Critical couplings of the finite-range well (1 − r)²(2 + r), from Birman–Schwinger traces

In the continuum in three dimensions, H = −∇² − g v(r) (ħ = 1, mass ½), with v(r) = (1 − r)²(2 + r) for r < 1 and v = 0 beyond. Bound states with ℓ = 0 appear at couplings g₁ < g₂ < …. Bound the first two from the sums Tₙ = Σⱼ gⱼ⁻ⁿ, then repeat for ℓ = 1 and for ℓ = 2.

Bounds are rounded outwards (lower ones down, upper ones up). Percentages come from the printed numbers.

At zero energy the radial function is f, with f″ + 2f′/r = −g v f and f(0) = 1. It joins 1/r at r = 1 when the Jost function D(g) = f(1) + f′(1) vanishes. In f = Σ(−g)ⁿfₙ, with f₀ = 1, the step from v fₙ to fₙ₊₁ turns r^p into r^(p+2)/((p + 2)(p + 3)). With D = Σ(−g)ⁿdₙ, so that dₙ₊₁ = ∫₀¹ r v fₙ dr:

v f₀ = 2 − 3r + r³
f₁ = r²/3 − r³/4 + r⁵/30
d₁ = 1 − 1 + 1/5 = 1/5 = 0.2
v f₁ = 2r²/3 − 3r³/2 + 3r⁴/4 + 2r⁵/5 − 7r⁶/20 + r⁸/30
f₂ = r⁴/30 − r⁵/20 + r⁶/56 + r⁷/140 − 7r⁸/1440 + r¹⁰/3300
d₂ = 1/6 − 3/10 + 1/8 + 2/35 − 7/160 + 1/300 = 47/5600 ≈ 0.008392857
v f₂ = r⁴/15 − r⁵/5 + 13r⁶/70 − r⁷/168 − 409r⁸/5040 + 109r⁹/3360 + 179r¹⁰/23100 − 457r¹¹/79200 + r¹³/3300
f₃ = r⁶/630 − r⁷/280 + 13r⁸/5040 − r⁹/15120 − 409r¹⁰/554400 + 109r¹¹/443520 + 179r¹²/3603600 − 457r¹³/14414400 + r¹⁵/792000
d₃ = 2297/15444000 ≈ 0.0001487309
d₄ ≈ 1.446957×10⁻⁶, d₅ ≈ 8.882355×10⁻⁹

Decimals are shown rounded, and later steps use unrounded values. D is the determinant Π(1 − g/gⱼ) of a positive kernel, so T₁ = d₁, T₂ = d₁T₁ − 2d₂, and so on by Newton's identities:

T₂ = 1/25 − 47/2800 = 13/560 ≈ 0.02321429
T₃ = 13/2800 − 47/28000 + 2297/5148000 = 1229/360360 ≈ 0.003410478
T₄ = 1229/1801800 − 611/3136000 + 2297/77220000 − 2552899/441080640000 = 485669/950019840 ≈ 0.0005112198
T₅ ≈ 0.00007682801

Positivity means Tₙ^(−1/n) < g₁ < Tₙ₋₁/Tₙ. By Bonferroni's inequalities, the first zero of D cut off at order n is a lower bound for odd n and an upper one for even n. A validated node count gives 6.6512375 < g₁ < 6.6512376, and brackets give each printed bound's relative error, from the middle of that interval.

n | Tₙ^(−1/n) | Tₙ₋₁/Tₙ | zero at order n
1 | 5.00 (25%) | none | 5.00 (25%)
2 | 6.563 (1.3%) | 8.62 (30%) | 7.14 (7.3%)
3 | 6.6434 (0.12%) | 6.81 (2.4%) | 6.626 (0.38%)
4 | 6.65040 (0.013%) | 6.672 (0.31%) | 6.6523 (0.016%)
5 | 6.651139 (0.0015%) | 6.6541 (0.043%) | 6.651207 (0.00046%)

Four traces also define a 2×2 Ritz problem, (T₁ − gT₂)(T₃ − gT₄) = (T₂ − gT₃)², or g² − 97.66375g + 606.1303 = 0. Its roots G₁ ≈ 6.66054 and G₂ ≈ 91.003 give g₁ ≤ 6.6606, 2.2 times closer than T₃/T₄, and g₂ ≤ 91.1. Taking G₂⁻⁴ ≈ 1.46×10⁻⁸ out of T₄ raises that trace's bound from 6.650404 to g₁ ≥ 6.650452, which removes 5.8% of its error. Taking G₁⁻² ≈ 0.022541 out of T₂ gives g₂ ≥ 38.5, which is 14% below the node count's g₂ ≈ 44.715.

For ℓ = 1, the divisor is (p + 2)(p + 5) and D = f(1) + f′(1)/3:
v f₀ = 2 − 3r + r³
f₁ = r²/5 − r³/6 + r⁵/40
d₁ = 1/3 − 1/3 + 1/15 = 1/15 ≈ 0.06666667
v f₁ = 2r²/5 − 14r³/15 + r⁴/2 + r⁵/4 − 29r⁶/120 + r⁸/40
f₂ = r⁴/70 − 7r⁵/300 + r⁶/108 + r⁷/280 − 29r⁸/10560 + r¹⁰/5200
d₂ = 1/30 − 14/225 + 1/36 + 1/84 − 29/2880 + 1/1200 = 157/100800 ≈ 0.001557540
d₃ ≈ 0.00001857169, d₄ ≈ 1.342011×10⁻⁷
T₂ = 1/225 − 157/50400 = 67/50400 ≈ 0.001329365
T₃ = 67/756000 − 157/1512000 + 36175609/649296648000 ≈ 0.00004050343
T₄ ≈ 2.700229×10⁻⁶ − 2.070539×10⁻⁶ + 1.238113×10⁻⁶ − 5.368046×10⁻⁷ ≈ 1.330998×10⁻⁶
Then g² − 270.7659g + 7240.868 = 0, so 29.442 ≤ g₁ ≤ 30.09 and, from T₂, 66.7 ≤ g₂ ≤ 241.

For ℓ = 2, the divisor is (p + 2)(p + 7) and D = f(1) + f′(1)/5:
v f₀ = 2 − 3r + r³
f₁ = r²/7 − r³/8 + r⁵/50
d₁ = 1/5 − 1/5 + 1/25 = 1/25 = 0.04
v f₁ = 2r²/7 − 19r³/28 + 3r⁴/8 + 32r⁵/175 − 37r⁶/200 + r⁸/50
f₂ = r⁴/126 − 19r⁵/1400 + r⁶/176 + 8r⁷/3675 − 37r⁸/20800 + r¹⁰/7500
d₂ = 1/70 − 19/700 + 1/80 + 32/6125 − 37/8000 + 1/2500 = 1259/1960000 ≈ 0.0006423469
d₃ ≈ 5.716829×10⁻⁶, d₄ ≈ 3.256129×10⁻⁸
T₂ = 1/625 − 1259/980000 = 309/980000 ≈ 0.0003153061
T₃ = 309/24500000 − 1259/49000000 + 463989769/27054027000000 ≈ 4.068855×10⁻⁶
T₄ ≈ 1.62754219×10⁻⁷ − 2.02535923×10⁻⁷ + 2.28673175×10⁻⁷ − 1.30245155×10⁻⁷ ≈ 5.864632×10⁻⁸
Then g² − 549.0397g + 32715.73 = 0, so 64.26 ≤ g₁ ≤ 68.1 and, from T₃, 103 ≤ g₂ ≤ 482.

In these two cases node counts give g₁ ≈ 29.543 and 65.026, and g₂ ≈ 87.532 and 142.62, so g₂/g₁ goes from 6.72 to 2.96 and 2.19. Bargmann's 1/T₁ now falls short of g₁ by 49% and 62%, and T₂^(−1/2) by 7.2% and 13%. These intervals don't order the second ℓ = 0 level and the first ℓ = 2 level, which the node count puts at g ≈ 44.715 and 65.026.